Do 4sσ and 5fσ cross in ON¹⁴⁺?

An electron in ℝ³ has H = −½Δ − 8/r_A − 7/r_B in atomic units, with A and B fixed R apart. In ξ = (r_A+r_B)/R and η = (r_B−r_A)/R, the level 4sσ has axial angular momentum m = 0, 3 nodes in ξ and no node in η, and 5fσ has m = 0, one node in ξ and 3 nodes in η (the names are those of the united atom). Are their energies E(R) ever equal?

Bounds are rounded outwards (lower ones down, upper ones up). The column "apart by at least" and the percentage come from the printed bounds.

4sσ starts from charge 15's 4s as −225/32 + (525/4)R². At large R, 4sσ becomes A's n = 4 parabolic state with n₁ = 3, n₂ = 0, at −2. There it is about −2 − 7/R + 63/(4R²).
5fσ starts from charge 15's 5f as −9/2 − (16/25)R². 2sσ, 3pσ, 4dσ and 5fσ never cross, so at large R they end at −8 (n = 2 on A), −49/8 (n = 2 on B), −32/9 (n = 3 on A) and −49/18 (n = 3 on B), 5fσ with parabolic numbers n₁ = 1, n₂ = 1. There it is about −49/18 − 8/R.
These series put 4sσ lower at small R and 5fσ lower at large R.

With E = −2p²/R², 2r_Ar_B(H−E) is the sum of X = −∂(ξ²−1)∂ + p²(ξ²−1) − 15Rξ on ξ > 1 and Y = −∂(1−η²)∂ + p²(1−η²) − Rη on |η| < 1. 4sσ pairs X's fourth eigenvalue α with Y's lowest β, and 5fσ the second with the fourth. As α + β grows with p and vanishes at the level, a level is above a trial energy exactly when its α + β > 0 there. On Laguerre and Legendre series, X and Y are diagonal plus a sum of squares. Dropping the squares beyond a cut gives exact floors under α and β, and zeroing the coefficients beyond it gives ceilings.
At R = 0.5 and p = 0.8, 4sσ has α ≤ −0.9 and β ≤ 0.4, so α + β ≤ −0.5; 5fσ has α ≥ −11.1 and β ≥ 12.3, so α + β ≥ 1.2. So 4sσ < −2(0.8/0.5)² < 5fσ.
At R = 0.9 and p = 1.4, 4sσ has α ≥ −0.2 and β ≥ 1.0, so α + β ≥ 0.8; 5fσ has α ≤ −14 and β ≤ 13, so α + β ≤ −1. So 5fσ < −2(1.4/0.9)² < 4sσ.
Hence they cross between 0.5 and 0.9. At 0.9, cuts at N Laguerre and L Legendre terms give:
N | L | 5fσ | 4sσ | apart by at least | time
5 | 5 | [−5.63, −5.29] | [−4.85, −4.64] | 0.44 | 10 ms
6 | 7 | [−5.308, −5.307] | [−4.642, −4.641] | 0.665 | 10 ms

Bisecting [0.5, 0.9], with cuts that enclose each level to 1/30 of their difference before rounding:
R | 4sσ | 5fσ | lower | N, L (each the larger of the two levels')
0.7 | [−4.9335, −4.9334] | [−4.9313, −4.9312] | 4sσ | 7, 7
0.8 | [−4.78, −4.77] | [−5.12, −5.10] | 5fσ | 6, 6
0.75 | [−4.86, −4.85] | [−5.02, −5.01] | 5fσ | 6, 6
0.72 | [−4.902, −4.900] | [−4.965, −4.964] | 5fσ | 6, 6
0.71 | [−4.918, −4.917] | [−4.948, −4.947] | 5fσ | 6, 6
0.705 | [−4.926, −4.925] | [−4.940, −4.939] | 5fσ | 6, 6
0.702 | [−4.9302, −4.9300] | [−4.9346, −4.9344] | 5fσ | 6, 7
A crossing lies in [0.7, 0.702], a range of 0.29%. The product RE falls as R grows, by the virial theorem, so the energy there is between 0.702×(−4.9302)/0.7 ≥ −4.945 and 0.7×(−4.9334)/0.702 ≤ −4.919, using long cuts for 4sσ's floor at 0.702 and its ceiling at 0.7.

There, uncertified, 4sσ has kinetic energy 3.78, ⟨ξ⟩ = 3.15 and ⟨η⟩ = 0.28 in its eigenfunctions of X and Y, and 5fσ has 6.06, 2.81 and −0.01, so the slopes differ by 2.28/0.700 ≈ 3.3. Both have m = 0, yet the non-crossing rule fails, because α is a further conserved quantity: about −0.682 for 4sσ and −12.6 for 5fσ.

Since RE falls, on a stretch [x, y] the difference 4sσ − 5fσ is at least (y × 4sσ's floor at y − x × 5fσ's ceiling at x)/y:
on [1.41, 2], (1.41×5.8 − 2×3.8)/2 ≥ 0.289;
on [1.1, 1.41], (1.1×5.6 − 1.41×4.2)/1.41 ≥ 0.168;
on [0.95, 1.1], (0.95×5.4 − 1.1×4.5)/1.1 ≥ 0.163;
on [0.9, 0.95], (0.9×5.3 − 0.95×4.58)/0.95 ≥ 0.441.
That excludes a crossing from 0.9 to 2.